Bounding an observable with 2-RDM conditions: 6 electrons in 6 orbitals of oxirane with its C1–C2 bond stretched to 2.10 Å

Oxirane (C₂H₄O, SMILES C1CO1, with its heavy atoms numbered from the left), with its C1–C2 bond stretched from 1.46 to 2.10 Å. Bond lengths in Å: C1–H5, C2–H6 1.07. We keep 6 electrons in 6 atom-centred combinations of RHF/6-31G* orbitals, and freeze the other 18. They are 1 = sp(C1→H5), 2 = s(H5), 3 = sp(C2→H6), 4 = s(H6), 5 = p(C1), 6 = p(C2).

H = Σ h_pq E_pq + ½ Σ (pq|rs)(E_pq E_rs − δ_qr E_ps), where E_pq = a_p†a_q + b_p†b_q, and a and b annihilate up and down electrons. Our bounds are for this finite model, defined by these rounded integrals, with h_pq = h_qp, (pq|rs) = (qp|rs) = (rs|pq) and all others zero. Repulsion integrals under 2 were replaced by their mean field. All energies are in millihartree.
h11 = −2258, h22 = −1860, h33 = −2258, h44 = −1860, h55 = −1984, h66 = −1984, h12 = −460, h13 = −5, h14 = −2, h15 = −56, h16 = 7, h23 = −2, h24 = −9, h25 = −42, h26 = 8, h34 = −460, h35 = −7, h36 = 56, h45 = −8, h46 = 42, h56 = 87
(11|11) = 827, (11|22) = 508, (11|33) = 230, (11|44) = 199, (11|55) = 588, (11|66) = 244, (22|22) = 812, (22|33) = 199, (22|44) = 192, (22|55) = 368, (22|66) = 200, (33|33) = 827, (33|44) = 508, (33|55) = 244, (33|66) = 588, (44|44) = 812, (44|55) = 200, (44|66) = 368, (55|55) = 567, (55|66) = 263, (66|66) = 567
(12|12) = 14, (15|15) = 68, (25|25) = 5, (34|34) = 14, (36|36) = 68, (46|46) = 5, (56|56) = 6
(11|12) = 11, (11|13) = −3, (11|15) = 4, (11|16) = 2, (11|24) = −2, (11|36) = −17, (11|46) = −6, (11|56) = 13, (22|12) = 24, (22|15) = 6, (22|24) = −6, (22|25) = 6, (22|26) = 2, (22|34) = 2, (22|36) = −14, (22|45) = 2, (22|46) = −6, (33|13) = −3, (33|15) = 17, (33|24) = −2, (33|25) = 6, (33|34) = 11, (33|35) = −2, (33|36) = −4, (33|56) = 13, (44|12) = 2, (44|15) = 14, (44|24) = −6, (44|25) = 6, (44|26) = −2, (44|34) = 24, (44|36) = −6, (44|45) = −2, (44|46) = −6, (55|12) = −7, (55|16) = −2, (55|25) = −3, (55|34) = −2, (55|35) = −2, (55|36) = −17, (55|46) = −5, (55|56) = 10, (66|12) = −2, (66|15) = 17, (66|16) = 2, (66|25) = 5, (66|34) = −7, (66|35) = 2, (66|46) = 3, (66|56) = 10
(12|56) = −2, (15|16) = 3, (15|25) = 4, (15|36) = −5, (15|56) = −5, (34|56) = −2, (35|36) = 3, (36|46) = 4, (36|56) = 5

We want two-sided bounds on A = n2, the number of electrons in s(H5), in the lowest singlet. Which conditions matter for it? The variational 2-RDM (two-electron reduced density matrix) lower bound, or bootstrap, is a semidefinite program. Its unknowns are the one- and two-body moments (expectation values), and it minimizes ⟨H⟩ under conditions that the true state meets. The moments that it finds, the minimizer, need not be those of any state. They can be taken real, and averaged over spin rotations. We start with the sum rules ⟨N⟩ = 6, ⟨E_pq N⟩ = 6⟨E_pq⟩ and ⟨S²⟩ = 0, and with ⟨O†O⟩ ≥ 0 for every O that removes two electrons (the P condition), adds two (Q) or moves one (G). To bound A, we minimize ⟨A⟩ or ⟨−A⟩ instead, with the ceiling ⟨H⟩ ≤ −9012.04, which is just above the energy of the trial state. At each step we try further conditions, going on to larger ones, up to a limit, if none gains much. We shortlist them by their results, and from that list keep the cheapest that narrows the range at least two thirds as much as the best. Tables also give the gain in the energy bound.

For orbital 1, say, α1 = a1†a1, β1 = b1†b1, α1′ = 1 − α1, n1 = E11, m1 = 2 − n1, q1 = n1 − 1, S1 is its spin, and s1 projects on single occupation. A configuration lists the number of electrons in each orbital. We compare with a trial state, here the lowest singlet eigenvector, at −9012.045. Its main configurations, with their weights rounded down, are 111111 25.5%, 112011 12.0%, 201111 12.0%, 021111 6.7%, 110211 6.7%, 202011 5.5%. Numbers are computed in floating point unless they are called proved. Proved bounds are rounded outwards. Unproved energies and gains can be off by 1 in their last digit, as we round them so that they add up. Working uses the printed numbers, an expectation value given without working uses the unrounded moments, and a 0 may be a small number rounded.

The trial state has ⟨A⟩ = 0.8768. Adding λA to H, made Hermitian, would change its energy by λ⟨A⟩ − ½χλ² to second order, with χ = 0.797 per hartree. So actual states with a small extra energy g can shift ⟨A⟩ by about √(2χg). P, Q and G bound the energy by −9016.003, which is g = 3.963 below the ceiling, and that suggests a range of ±0.0795. Diagonalizing H + λA for all λ shows that actual singlet states within that g shift it by −0.0792 and +0.0797 at most.

Step 1. The range is 0.7979 to 0.9566, a width of 0.1587. We always look at the end that is further from the trial state's value. Here that is the upper end, the minimizer of ⟨−A⟩. We show a few of the moments, rounded, in units of 10⁻⁴. We mostly pick ones that differ a lot from the trial state's, or that A or a test below depends on.
moment | meaning | trial state | minimizer
n2 | electrons in s(H5) | 8768 | 9566
q1 | excess electrons in sp(C1→H5) | 1235 | 441
q2 | excess electrons in s(H5) | −1232 | −434
q3q6 | excess electrons in sp(C2→H6) times excess electrons in p(C2) | −201 | −261
S3·S4 | spin correlation of sp(C2→H6) and s(H6) | −4287 | −4332
S3·S6 | spin correlation of sp(C2→H6) and p(C2) | 216 | 289
E21 | an electron from sp(C1→H5) to s(H5) | 9746 | 9791
Against the trial state, the minimizer changes the terms of H that move no electrons by −0.83. Among the others, it saves most on moving an electron from sp(C1→H5) to s(H5) (−3.06).

In the first two steps we search separately for broken equations ⟨[H, E_pq]⟩ = 0, and may reserve a numbered test for one of them, even if other kinds of test promise more. To find the other numbered tests, we scan thousands of simple inequalities at the minimizer, and pick a few that it breaks, favouring short ones with a large estimated gain. For contrast, we sometimes add one that it meets.

(1) An eigenstate's energy doesn't change to first order when s(H5) is rotated into sp(C1→H5), so ⟨[H, E12]⟩ = 0. We write out the commutator's largest terms, with the moments as plain numbers, and add the others last.
⟨[H, E12]⟩ = ⟨195 E21 − 291 E21m1 − 276 E21n2 + 63 E51E25 + 451.5 q1 − 451.5 q2 − 24 s2 + …⟩ = 195(0.9791) − 291(0.4632) − 276(0.4634) + 63(−0.4948) + 451.5(0.0441) − 451.5(−0.0434) − 24(0.5889) + (−19.66) ≈ −97.22, which is impossible.

(2) X = q1 + q2, the electrons in sp(C1→H5) and s(H5) less 2, takes integer values, so X² ≥ X.
⟨X⟩ = ⟨q1 + q2⟩ = 6
⟨X²⟩ = ⟨2 − s1 − s2 + 2 q1q2⟩ = 17
⟨½X(X − 1)⟩ = ½(17) − ½(6) = 5.5, so it holds. The trial state gives 9.1.

Erdahl's T2 condition is ⟨O†O + OO†⟩ ≥ 0 for any sum O of products of a creator followed by two annihilators. The three-body terms cancel.
(3) This tests the amplitude for moving two electrons from s(H6) and p(C1) to sp(C2→H6) and p(C2) with the T2 operators u = b3†a3a4, v = b5†a3a6 and w = b6†a4a6, writing (u,v) for ⟨u†v + vu†⟩.
(u,u) = ⟨α3β3′α4 + α3′β3α4′⟩ = ⟨½ s3 + ⅔ S3·S4⟩ = ½(5786) + ⅔(−4332) = 5
(v,v) = ⟨α3β5′α6 + α3′β5α6′⟩ = ⟨¼ − ¼ q3q5 + ¼ q3q6 − ¼ q5q6 + ⅓ S3·S5 + ⅓ S3·S6 + ⅓ S5·S6⟩ = 2500 − ¼(249) + ¼(−261) − ¼(−2260) + ⅓(−297) + ⅓(289) + ⅓(−5771) ≈ 1011
(w,w) = ⟨α4α6β6′ + α4′α6′β6⟩ = ⟨½ s6 + ⅔ S4·S6⟩ = ½(7725) + ⅔(−297) = 3664.5
(u,v) = ⟨−a6†b3†b5a4⟩ = ⟨−⅙ E34E65 − ⅓ E64E35⟩ = −⅙(−7635) − ⅓(4062) = −81.5
(u,w) = ⟨a3†b6†b3a6⟩ = ⟨−⅔ S3·S6⟩ = −⅔(289) ≈ −193
(v,w) = ⟨−a3†b6†b5a4⟩ = ⟨−⅓ E34E65 − ⅙ E64E35⟩ = −⅓(−7635) − ⅙(4062) = 1868
For O = 20u − 4v + 3w, (O,O) = 400(5) + 16(1011) + 9(3664.5) − 160(−81.5) + 120(−193) − 24(1868) = −3795.5, which is impossible. The trial state gives 2789.

T1 is like T2, but for products of three annihilators.
(4) This tests the amplitude for moving an electron from s(H6) to p(C2) with the T1 operators u = a3a4b6, v = a3b4a6 and w = a3a6b6.
(u,u) = ⟨α3α4β6 + α3′α4′β6′⟩ = ⟨¼ + ¼ q3q4 + ¼ q3q6 + ¼ q4q6 + ⅓ S3·S4 − ⅓ S3·S6 − ⅓ S4·S6⟩ = 2500 + ¼(−4205) + ¼(−261) + ¼(248) + ⅓(−4332) − ⅓(289) − ⅓(−297) ≈ 4.2
(v,v) = ⟨α3β4α6 + α3′β4′α6′⟩ = ⟨¼ + ¼ q3q4 + ¼ q3q6 + ¼ q4q6 − ⅓ S3·S4 + ⅓ S3·S6 − ⅓ S4·S6⟩ = 2500 + ¼(−4205) + ¼(−261) + ¼(248) − ⅓(−4332) + ⅓(289) − ⅓(−297) ≈ 3085
(w,w) = ⟨α3α6β6 + α3′α6′β6′⟩ = ⟨½ − ½ s6 + ½ q3q6⟩ = 5000 − ½(7725) + ½(−261) = 1007
(u,v) = ⟨−a4†b6†b4a6⟩ = ⟨⅔ S4·S6⟩ = ⅔(−297) = −198
(u,w) = ⟨−a6†a4 + a6†a4α3 + a6†a4β6⟩ = ⟨−⅓ E64 + ½ E64n6 + ⅙ E64q3 − ⅙ E34E63⟩ = −⅓(−289) + ½(−140) + ⅙(−110) − ⅙(311) ≈ −44
(v,w) = ⟨b6†b4 − b6†b4α3 − b6†b4α6⟩ = ⟨⅙ E64 − ½ E64n6 − ⅓ E64q3 − ⅙ E34E63⟩ = ⅙(−289) − ½(−140) − ⅓(−110) − ⅙(311) ≈ 6.7
For O = 17u + v + w, (O,O) = 289(4.2) + 3085 + 1007 + 34(−198) + 34(−44) + 2(6.7) ≈ −2909, which is impossible. The trial state gives 840.

T2′ extends T2 by letting each of its two squares add its own single annihilators, on any of the same orbitals, to O. Braces limit O to some orbitals. Three sets in braces give the orbitals for each of O's three factors. The Brillouin conditions are ⟨[H, E_pq]⟩ = 0, which holds in any eigenstate. The stability condition is ⟨[O†, [H, O]]⟩ ≥ 0 for every combination O of the E_pq, which keeps N and S and so can't lower the energy.
A condition's cost is its number of Lagrange multipliers: one for an equation or inequality, and r(r + 1)/2 for each spin block with r rows, which makes 2034 for P, Q and G.
To search for good orbitals for a type of condition, we estimate the gains of many choices for the end that we look at, solve with up to three of the most promising, and list the best for that end. Other candidates may just take the orbitals of a numbered test. In all we solve with 19 conditions, and list 10. From a long list like this one we also drop some at random, but never the best of all for that end.
condition | cost | energy gain | least ⟨A⟩ | greatest ⟨A⟩ | width
(1) alone | 1 | 0.000 | 0.8633 | 0.8914 | 0.0281
(3) with any coefficients | 6 | 0.171 | 0.7993 | 0.9545 | 0.1552
Brillouin conditions | 15 | 0.000 | 0.8699 | 0.8864 | 0.0165
T2′ on {1,2} | 81 | 0.000 | 0.7979 | 0.9566 | 0.1587
(4) for every choice of orbitals | 120 | 0.337 | 0.8012 | 0.9530 | 0.1518
T1 on {3,4,5,6} | 220 | 1.410 | 0.8132 | 0.9406 | 0.1274
T2 on {3,5,6}†{3,4}{4,6} | 276 | 1.130 | 0.8101 | 0.9441 | 0.1340
T1 on {2,6}{1,4,5}{2,3,6} | 345 | 1.554 | 0.8150 | 0.9394 | 0.1244
T2′ on {3,4,6}†{4}{3,5,6} | 396 | 0.828 | 0.8063 | 0.9475 | 0.1412
stability condition | 666 | 0.000 | 0.7979 | 0.9566 | 0.1587
The Brillouin conditions close 0% of the energy gap, but 90% of the range. We keep (1) alone.

Step 2. We look at the upper end, the minimizer of ⟨−A⟩.
moment | meaning | trial state | minimizer
n2 | electrons in s(H5) | 8768 | 8914
q6 | excess electrons in p(C2) | −4 | −779
S1·S2 | spin correlation of sp(C1→H5) and s(H5) | −4287 | −4432
E52 | an electron from s(H5) to p(C1) | 299 | 409
E65n6 | an electron from p(C1) to p(C2), times electrons in p(C2) | −4160 | −3382

(5) An eigenstate's energy doesn't change to first order when p(C2) is rotated into p(C1), so ⟨[H, E56]⟩ = 0.
⟨[H, E56]⟩ = ⟨292 E65 − 292 E65m5 − 292 E65n6 − 344 E65q3 + 344 E65q1 − 68 E35E63 + 68 E15E61 + …⟩ = 292(−0.8197) − 292(−0.3403) − 292(−0.3382) − 344(−0.1287) + 344(−0.095) − 68(0.4789) + 68(0.4502) + (−18.38) ≈ −49.97, which is impossible.

(6) An odd number of electrons in sp(C1→H5), s(H5) and p(C1) leaves a net spin. With Y = q1 + q2 + q5 and T = S1 + S2 + S5, Y + 2Tz is odd, so its square is at least 1, and averaging over rotations gives 3Y² + 4T² ≥ 3.
⟨Y²⟩ = ⟨3 − s1 − s2 − s5 + 2 q1q2 + 2 q1q5 + 2 q2q5⟩ = 30000 − 5941 − 5941 − 7681 + 2(−4046) + 2(−160) + 2(131) = 2287
⟨T²⟩ = ⟨¾ s1 + ¾ s2 + ¾ s5 + 2 S1·S2 + 2 S1·S5 + 2 S2·S5⟩ = ¾(5941) + ¾(5941) + ¾(7681) + 2(−4432) + 2(352) + 2(−373) ≈ 5766
⟨3Y² + 4T² − 3⟩ = 3(2287) + 4(5766) − 30000 = −75, which is impossible. The trial state gives 4.4.

We can ask that a few orbitals have a positive reduced density matrix, with only the electron numbers and spins that the other orbitals can complete. Its higher moments are new unknowns, shared with any other condition on those orbitals.
We solve with 15 conditions, and list 7.
condition | cost | energy gain | least ⟨A⟩ | greatest ⟨A⟩ | width
(5) alone | 1 | 0.000 | 0.8688 | 0.8872 | 0.0184
Brillouin conditions | 15 | 0.000 | 0.8699 | 0.8864 | 0.0165
(6) for every choice of orbitals | 20 | 0.016 | 0.8635 | 0.8912 | 0.0277
T1 on {3,4,6} | 37 | 0.773 | 0.8647 | 0.8893 | 0.0246
density matrix of {1,2,5} | 105 | 1.407 | 0.8661 | 0.8879 | 0.0218
T2 on {1,2}†{1,2}{5,6} | 172 | 0.702 | 0.8640 | 0.8897 | 0.0257
T2′ on {1,5,6}†{1,2}{2,5} | 480 | 1.187 | 0.8654 | 0.8884 | 0.0230
We keep (5) alone.

Step 3. We look at the upper end, the minimizer of ⟨−A⟩.
moment | meaning | trial state | minimizer
n2 | electrons in s(H5) | 8768 | 8872
S1·S6 | spin correlation of sp(C1→H5) and p(C2) | −235 | −444
S2·S5 | spin correlation of s(H5) and p(C1) | −234 | −430
E52 | an electron from s(H5) to p(C1) | 299 | 489
E65q3 | an electron from p(C1) to p(C2), times excess electrons in sp(C2→H6) | −1074 | −1368

(7) An odd number of electrons in sp(C1→H5), s(H5) and p(C2) leaves a net spin. With Y = q1 + q2 − q6 and T = S1 + S2 + S6, Y + 2Tz is odd, so 3Y² + 4T² ≥ 3.
⟨Y²⟩ = ⟨3 − s1 − s2 − s6 + 2 q1q2 − 2 q1q6 − 2 q2q6⟩ = 30000 − 6006 − 6003 − 7832 + 2(−3976) − 2(228) − 2(−225) = 2201
⟨T²⟩ = ⟨¾ s1 + ¾ s2 + ¾ s6 + 2 S1·S2 + 2 S1·S6 + 2 S2·S6⟩ = ¾(6006) + ¾(6003) + ¾(7832) + 2(−4468) + 2(−444) + 2(383) ≈ 5823
⟨3Y² + 4T² − 3⟩ = 3(2201) + 4(5823) − 30000 = −105, which is impossible. The trial state gives 89.

(8) This tests the amplitude for moving an electron from p(C1) to p(C2) with the T2 operators u = b5†a3a4, v = b6†a3a4 and w = b3†a4a6.
(u,u) = ⟨α3α4β5′ + α3′α4′β5⟩ = ⟨¼ + ¼ q3q4 − ¼ q3q5 − ¼ q4q5 + ⅓ S3·S4 + ⅓ S3·S5 + ⅓ S4·S5⟩ = −2, which is already impossible
(v,v) = ⟨α3α4β6′ + α3′α4′β6⟩ = ⟨¼ + ¼ q3q4 − ¼ q3q6 − ¼ q4q6 + ⅓ S3·S4 + ⅓ S3·S6 + ⅓ S4·S6⟩ = 5
(w,w) = ⟨β3′α4α6 + β3α4′α6′⟩ = ⟨¼ − ¼ q3q4 − ¼ q3q6 + ¼ q4q6 + ⅓ S3·S4 + ⅓ S3·S6 + ⅓ S4·S6⟩ = 2241
(u,v) = ⟨b6†b5 − b6†b5α3 − b6†b5α4⟩ = ⟨−⅙ E65 − ⅓ E65q3 − ⅓ E65q4 − ⅙ E35E63 − ⅙ E45E64⟩ = 27
(u,w) = ⟨a6†b5†b3a3⟩ = ⟨½ E53E63⟩ = −145
(v,w) = ⟨a6†b6†b3a3⟩ = ⟨½ E63²⟩ = −52
For O = 20u − 14v + w, (O,O) = 400(−2) + 196(5) + 2241 − 560(27) + 40(−145) − 28(−52) = −17043, which is impossible. The trial state gives 3143.

Doublet or quartet limits O to that spin.
We solve with 17 conditions, and list 9.
condition | cost | energy gain | least ⟨A⟩ | greatest ⟨A⟩ | width
(7) alone | 1 | 0.000 | 0.8688 | 0.8871 | 0.0183
(8) with any coefficients | 6 | 0.045 | 0.8689 | 0.8865 | 0.0176
Brillouin conditions | 15 | 0.000 | 0.8699 | 0.8864 | 0.0165
quartet T2 on {1,2,6} | 45 | 0.551 | 0.8692 | 0.8864 | 0.0172
T2 on {3,5,6}†{4}{3,6} | 99 | 0.422 | 0.8694 | 0.8861 | 0.0167
density matrix of {1,2,6} | 105 | 1.258 | 0.8699 | 0.8845 | 0.0146
T1 on {1,2,5,6} | 220 | 1.410 | 0.8706 | 0.8841 | 0.0135
quartet T2 on {1,2,3,4,6}†{1,5,6}{2,5,6} | 465 | 1.452 | 0.8704 | 0.8843 | 0.0139
T1 on {2,6}{1,4,5}{2,3,5,6} | 686 | 2.815 | 0.8719 | 0.8827 | 0.0108
The Brillouin conditions close 0% of the energy gap, and 10% of the range. We keep T1 on {2,6}{1,4,5}{2,3,5,6}.

Step 4. We look at the upper end, the minimizer of ⟨−A⟩.
moment | meaning | trial state | minimizer
n2 | electrons in s(H5) | 8768 | 8827
q4 | excess electrons in s(H6) | −1232 | −1376
s2 | s(H5) singly occupied | 5745 | 5867
S2·S5 | spin correlation of s(H5) and p(C1) | −234 | −342
E52 | an electron from s(H5) to p(C1) | 299 | 366

(9) An odd number of electrons in sp(C2→H6) and s(H6) leaves a net spin. With Y = 2 q1 + 2 q2 − q3 − q4 − 1 and T = S3 + S4, Y + 2Tz is odd, so 3Y² + 4T² ≥ 3.
⟨Y²⟩ = ⟨11 − 4 q1 − 4 q2 + 2 q3 + 2 q4 − 4 s1 − 4 s2 − s3 − s4 + 8 q1q2 − 4 q1q3 − 4 q1q4 − 4 q2q3 − 4 q2q4 + 2 q3q4⟩ = 9874
⟨T²⟩ = ⟨¾ s3 + ¾ s4 + 2 S3·S4⟩ = 59
⟨3Y² + 4T² − 3⟩ = 3(9874) + 4(59) − 30000 = −142, which is impossible. The trial state gives 482.

(10) X = q1 + q2 − q3 − q4 takes integer values, so X² ≥ X.
⟨X⟩ = ⟨q1 + q2 − q3 − q4⟩ = 1222 + (−1173) − 1353 − (−1376) = 72
⟨X²⟩ = ⟨4 − s1 − s2 − s3 − s4 + 2 q1q2 − 2 q1q3 − 2 q1q4 − 2 q2q3 − 2 q2q4 + 2 q3q4⟩ = 40000 − 5863 − 5867 − 5732 − 5732 + 2(−4122) − 2(99) − 2(−100) − 2(−91) − 2(94) + 2(−4258) = 42
⟨½X(X − 1)⟩ = ½(42) − ½(72) = −15, which is impossible. The trial state gives 22.4.

We solve with 19 conditions, and list 10.
condition | cost | energy gain | least ⟨A⟩ | greatest ⟨A⟩ | width
(9) alone | 1 | 0.000 | 0.8719 | 0.8826 | 0.0107
(10) alone | 1 | 0.000 | 0.8719 | 0.8824 | 0.0105
Brillouin conditions | 15 | 0.003 | 0.8725 | 0.8822 | 0.0097
T2′ on {1,2,4,5,6}†{2}{2,5} | 340 | 0.000 | 0.8725 | 0.8817 | 0.0092
density matrix of {1,2,5,6} | 860 | 0.211 | 0.8730 | 0.8808 | 0.0078
T1 on {1,2,3,5,6} | 875 | 0.181 | 0.8727 | 0.8813 | 0.0086
T2 on {1,2,5,6}†{1,2}{1,5,6} | 1200 | 0.105 | 0.8728 | 0.8815 | 0.0087
quartet T2 on {1,2,3,5,6} | 1275 | 0.175 | 0.8729 | 0.8812 | 0.0083
quartet T2 on {1,2,4,5}†{1,3,4,5,6}{2,3,4,5,6} | 1830 | 0.399 | 0.8732 | 0.8805 | 0.0073
all of T1 | 2695 | 0.643 | 0.8740 | 0.8798 | 0.0058
We keep quartet T2 on {1,2,4,5}†{1,3,4,5,6}{2,3,4,5,6}.

Step 5. We look at the upper end, the minimizer of ⟨−A⟩.
moment | meaning | trial state | minimizer
n2 | electrons in s(H5) | 8768 | 8805
q6 | excess electrons in p(C2) | −4 | −47
S1·S6 | spin correlation of sp(C1→H5) and p(C2) | −235 | −289
E52 | an electron from s(H5) to p(C1) | 299 | 369
E21² | a pair from sp(C1→H5) to s(H5) | 4042 | 3932

We solve with 13 conditions, and list 8.
condition | cost | energy gain | least ⟨A⟩ | greatest ⟨A⟩ | width
Brillouin conditions | 15 | 0.001 | 0.8737 | 0.8801 | 0.0064
density matrix of {3,4,6} | 105 | 0.115 | 0.8736 | 0.8802 | 0.0066
T1 on {2,3,4,5,6} | 875 | 0.143 | 0.8737 | 0.8801 | 0.0064
density matrices of {2,3,5,6} and {3,4,5,6} | 1720 | 0.532 | 0.8748 | 0.8790 | 0.0042
quartet T2 on {3,4,5,6}†{1,3,4,5,6}{2,3,4,5,6} | 1830 | 0.119 | 0.8736 | 0.8801 | 0.0065
all of T1 | 2695 | 0.249 | 0.8741 | 0.8797 | 0.0056
T2 on {1,3,4,5,6}†{3,5,6}{3,4,5,6} | 3315 | 0.094 | 0.8735 | 0.8802 | 0.0067
quartet T2 | 4095 | 0.246 | 0.8740 | 0.8797 | 0.0057
We keep the density matrices of {2,3,5,6} and {3,4,5,6}.

For comparison, we add whole conditions to P, Q and G in place of ours.
condition | cost | energy gap | width | width with the Brillouin conditions too
all of T1 | 2695 | 0.500 | 0.0568 | 0.0050
all of T2′ | 30201 | 0.045 | 0.0179 | 0.0014

For the conditions that we kept, the Lagrange multipliers write A and −A as constants plus terms with nonnegative expectation values (sum-of-squares certificates, too long to print). Rounding them and the trial state, checking in exact arithmetic and rounding the result outwards proves 0.8748 ≤ ⟨A⟩ ≤ 0.8791.